Ground-state bootstrap of a Fermi–Pasta–Ulam–Tsingou chain with fixed ends

On the whole of ℝ³, with ħ = 1, H = ½(p_x² + p_y² + p_z²) + V and
  V = [x² + (y − x)² + (z − y)² + z²] + 0.25[x³ + (y − x)³ + (z − y)³ − z³] + [x⁴ + (y − x)⁴ + (z − y)⁴ + z⁴] + 2y².
Bound the ground energy E₀ on both sides.

Bounds, including derived ones, are rounded outwards (lower ones down, upper ones up). Widths, growth factors and percentages come from the printed numbers, and keep two significant digits.

Expanded, V = 2x⁴ − 4x³y + 6x²y² − 4xy³ + 2y⁴ − 4y³z + 6y²z² − 4yz³ + 2z⁴ + 0.75x²y − 0.75xy² + 0.75y²z − 0.75yz² + 2x² − 2xy + 4y² − 2yz + 2z². The ground state is invariant under (x, y, z) → (−z, −y, −x). The partial derivatives of V are
  V_x = 8x³ − 12x²y + 12xy² − 4y³ + 1.5xy − 0.75y² + 4x − 2y
  V_y = −4x³ + 12x²y − 12xy² + 8y³ − 12y²z + 12yz² − 4z³ + 0.75x² − 1.5xy + 1.5yz − 0.75z² − 2x + 8y − 2z
  V_z = −4y³ + 12y²z − 12yz² + 8z³ + 0.75y² − 1.5yz − 2y + 4z
Stationarity, ⟨[H, O]⟩ = 0, gives
  O = xp_x: ⟨p_x²⟩ = 8⟨x⁴⟩ − 12⟨x³y⟩ + 12⟨x²y²⟩ − 4⟨xy³⟩ + 1.5⟨x²y⟩ − 0.75⟨xy²⟩ + 4⟨x²⟩ − 2⟨xy⟩
  O = yp_y: ⟨p_y²⟩ = −4⟨x³y⟩ + 12⟨x²y²⟩ − 12⟨xy³⟩ + 8⟨y⁴⟩ − 12⟨y³z⟩ + 12⟨y²z²⟩ − 4⟨yz³⟩ + 0.75⟨x²y⟩ − 1.5⟨xy²⟩ + 1.5⟨y²z⟩ − 0.75⟨yz²⟩ − 2⟨xy⟩ + 8⟨y²⟩ − 2⟨yz⟩
  O = p_x: 8⟨x³⟩ − 12⟨x²y⟩ + 12⟨xy²⟩ − 4⟨y³⟩ + 1.5⟨xy⟩ − 0.75⟨y²⟩ + 4⟨x⟩ − 2⟨y⟩ = 0
  O = xp_y − yp_x: −4⟨x⁴⟩ + 4⟨x³y⟩ − 4⟨xy³⟩ − 12⟨xy²z⟩ + 12⟨xyz²⟩ − 4⟨xz³⟩ + 4⟨y⁴⟩ + 0.75⟨x³⟩ − 1.5⟨x²y⟩ − 1.5⟨xy²⟩ + 1.5⟨xyz⟩ − 0.75⟨xz²⟩ + 0.75⟨y³⟩ − 2⟨x²⟩ + 4⟨xy⟩ − 2⟨xz⟩ + 2⟨y²⟩ = 0
  O = yp_z − zp_y: 4⟨x³z⟩ − 12⟨x²yz⟩ + 12⟨xy²z⟩ − 4⟨y⁴⟩ + 4⟨y³z⟩ − 4⟨yz³⟩ + 4⟨z⁴⟩ − 0.75⟨x²z⟩ + 1.5⟨xyz⟩ + 0.75⟨y³⟩ − 1.5⟨y²z⟩ − 1.5⟨yz²⟩ + 0.75⟨z³⟩ + 2⟨xz⟩ − 2⟨y²⟩ − 4⟨yz⟩ + 2⟨z²⟩ = 0
So E₀ = ⟨ε⟩, with ε = 6x⁴ − 12x³y + 18x²y² − 12xy³ + 6y⁴ − 12y³z + 18y²z² − 12yz³ + 6z⁴ + 1.875x²y − 1.875xy² + 1.875y²z − 1.875yz² + 4x² − 4xy + 8y² − 4yz + 4z².

Every state has ⟨O†O⟩ ≥ 0, and the ground state also has ⟨O†[H, O]⟩ ≥ 0, as O cannot lower its energy. For O = ∂_x + W, with a polynomial W, these are ⟨P⟩ ≥ 0 and ⟨N⟩ ≥ 0, where
  P = xV_x + W² − W_x, N = ½V_xx − 2WV_x + 0.5|∇W|², and likewise in the other variables.

From below:
  O = ∂_x + 2.4x − 0.6y − 0.1z + 0.1x² + 0.1xy: P₁ = 8.01x⁴ − 11.98x³y + 12.01x²y² − 4xy³ + 0.48x³ + 1.86x²y − 0.02x²z − 0.87xy² − 0.02xyz + 9.76x² − 4.88xy − 0.48xz + 0.36y² + 0.12yz + 0.01z² − 0.2x − 0.1y − 2.4
  O = ∂_y − 0.6x + 3.1y − 0.6z + 0.1x² − 0.2xy + 0.2yz − 0.1z²: P₂ = 0.01x⁴ − 4.04x³y + 12.04x²y² + 0.04x²yz − 0.02x²z² − 12xy³ − 0.08xy²z + 0.04xyz² + 8y⁴ − 12y³z + 12.04y²z² − 4.04yz³ + 0.01z⁴ − 0.12x³ + 1.61x²y − 0.12x²z − 2.74xy² + 0.12xz² + 2.74y²z − 1.61yz² + 0.12z³ + 0.36x² − 5.72xy + 0.72xz + 17.61y² − 5.72yz + 0.36z² + 0.2x − 0.2z − 3.1
  O = ∂_z − 0.1x − 0.6y + 2.4z − 0.1yz − 0.1z²: P₃ = −4y³z + 12.01y²z² − 11.98yz³ + 8.01z⁴ + 0.02xyz + 0.02xz² + 0.87y²z − 1.86yz² − 0.48z³ + 0.01x² + 0.12xy − 0.48xz + 0.36y² − 4.88yz + 9.76z² + 0.1y + 0.2z − 2.4
  ε − 0.5P₁ − 0.5P₂ − 0.5P₃ = 1.99x⁴ − 3.99x³y + 5.975x²y² − 0.02x²yz + 0.01x²z² − 4xy³ + 0.04xy²z − 0.02xyz² + 2y⁴ − 4y³z + 5.975y²z² − 3.99yz³ + 1.99z⁴ − 0.18x³ + 0.14x²y + 0.07x²z − 0.07xy² − 0.07xz² + 0.07y²z − 0.14yz² + 0.18z³ − 1.065x² + 1.24xy + 0.12xz − 1.165y² + 1.24yz − 1.065z² + 3.95
This equals 3.53 + vᵀGv, where the positive pivots of G's Gaussian elimination show that it is a sum of squares:
  v = (z², yz, y², xy, x², z, x, 1), G = [1.99, −1.995, 0.91, −0.01, 0.005, 0.09, −0.035, −0.6; −1.995, 4.155, −2, 0.02, −0.01, −0.07, 0.04, 0.62; 0.91, −2, 2, −2, 0.91, 0.035, −0.035, −0.5825; −0.01, 0.02, −2, 4.155, −1.995, −0.04, 0.07, 0.62; 0.005, −0.01, 0.91, −1.995, 1.99, 0.035, −0.09, −0.6; 0.09, −0.07, 0.035, −0.04, 0.035, 0.135, 0.06, 0; −0.035, 0.04, −0.035, 0.07, −0.09, 0.06, 0.135, 0; −0.6, 0.62, −0.5825, 0.62, −0.6, 0, 0, 0.42], pivots ≈ 2.0, 2.2, 1.0, 0.33, 1.0, 0.13, 0.094, 0.017
Hence E₀ ≥ 3.53.

From above:
  O = ∂_x + 3.5x − 0.2y: N₄ = −56x⁴ + 87.2x³y − 88.8x²y² + 32.8xy³ − 1.6y⁴ − 10.5x²y + 5.85xy² − 0.3y³ − 16x² + 3.6xy + 5.2y² + 0.75y + 8.145
  O = ∂_y − 0.2x + 4.1y − 0.2z: N₅ = −1.6x⁴ + 37.6x³y − 1.6x³z − 103.2x²y² + 4.8x²yz + 101.6xy³ − 9.6xy²z + 4.8xyz² − 1.6xz³ − 65.6y⁴ + 101.6y³z − 103.2y²z² + 37.6yz³ − 1.6z⁴ + 0.3x³ − 6.75x²y + 0.3x²z + 12.3xy² − 0.3xz² − 12.3y²z + 6.75yz² − 0.3z³ + 5.2x² + 7.6xy − 1.6xz − 53.6y² + 7.6yz + 5.2z² − 0.75x + 0.75z + 12.445
  O = ∂_z − 0.2y + 3.5z: N₆ = −1.6y⁴ + 32.8y³z − 88.8y²z² + 87.2yz³ − 56z⁴ + 0.3y³ − 5.85y²z + 10.5yz² + 5.2y² + 3.6yz − 16z² − 0.75y + 8.145
  −ε − 0.17N₄ − 0.14N₅ − 0.17N₆ − 0.02V_x + 0.02V_z = 3.744x⁴ − 8.088x³y + 0.224x³z + 11.544x²y² − 0.672x²yz − 7.8xy³ + 1.344xy²z − 0.672xyz² + 0.224xz³ + 3.728y⁴ − 7.8y³z + 11.544y²z² − 8.088yz³ + 3.744z⁴ − 0.202x³ + 1.095x²y − 0.042x²z − 1.0815xy² + 0.042xz² + 1.0815y²z − 1.095yz² + 0.202z³ − 2.008x² + 2.294xy + 0.224xz − 2.234y² + 2.294yz − 2.008z² + 0.025x − 0.025z − 4.5116
This is −5.2 plus a sum of squares, whose exact Gram matrix has size 10.
Hence E₀ ≤ 5.2.

Give weight 1 to x, y and z and weight 2 to each momentum. Both conditions, for all O up to a total weight, and stationarity, for products of two such O, form a semidefinite program in the moments. Its least and greatest ⟨H⟩ bound E₀, and its duals are checked exactly. The width between the bounds is relative to the zero-point energy, E₀ − min V ≈ 4.12.

constraints | free moments | lower | upper | width | seconds
⟨V⟩ with position moments only | 18 | −0.0001 | none | — | 0.02
weight 2, without ⟨O†[H, O]⟩ ≥ 0 | 16 | 3.67 | none | — | 0.03
weight 2 (13 operators) | 24 | 3.67 | 4.84 | 0.28 | 0.06
weight 3 (32 operators) | 68 | 4.1205 | 4.147 | 0.0064 | 0.3
weight 4 (71 operators) | 135 | 4.1221326 | 4.12229 | 3.8×10⁻⁵ | 3
weight 5 (140 operators) | 274 | 4.12213811 | 4.12213824 | 3.2×10⁻⁸ | 54

Trial states give E₀ ≤ 4.34 (Hartree product) and E₀ ≤ 4.12213813 (24 oscillator states a variable). The bootstrap's upper bound passes the first at weight 3.

With constraints left out at weight 3, each bound's distance from the opposite end of the best interval, [4.12213811, 4.12213813], grows by the factor in brackets:

restriction | lower | upper
momenta appear in no product | 4.1154 (×4.1) | 4.61 (×20)
no O above weight 2 mixes variables | 3.97 (×93) | 4.35 (×9.2)
⟨O†O⟩ only without momenta | 2.35 (×1100) | 4.63 (×20)
⟨O†[H, O]⟩ ≥ 0 only to weight 2, stationarity kept | 3.67 (×280) | 4.84 (×29)
⟨O†O⟩ only to weight 2 | 3.67 (×280) | 4.84 (×29)

The same constraints bound other means. The further columns are uncertified.

mean of | certified at weight 3 | a loose optimum at weight 2, without ⟨O†[H, O]⟩ ≥ 0 | Hartree product state
x | [0.0032, 0.0075] | 0.0061 | 0.011
x² | [0.1830, 0.1860] | 0.22 | 0.16
y² | [0.1588, 0.1606] | 0.18 | 0.13
xy | [0.0434, 0.0449] | 0.046 | 0 within 10⁻⁴
xz | [0.0169, 0.0197] | 0.019 | −0.00011
x⁴ | [0.0977, 0.1010] | 0.050 | 0.077
p_x² | [1.453, 1.469] | 1.20 | 1.53

The covariance of x and y is in [0.0434, 0.0449], so they are correlated. The variance of x is at least 0.182, so the dipole sum rule makes its polarizability at least 4 × 0.182² ≥ 0.132. A Gaussian with variances 0.16, 0.13 and 0.16, centred at (0.01, 0, −0.01), gives E₀ ≤ 4.342, above the best upper bound by 5.3% of the zero-point energy.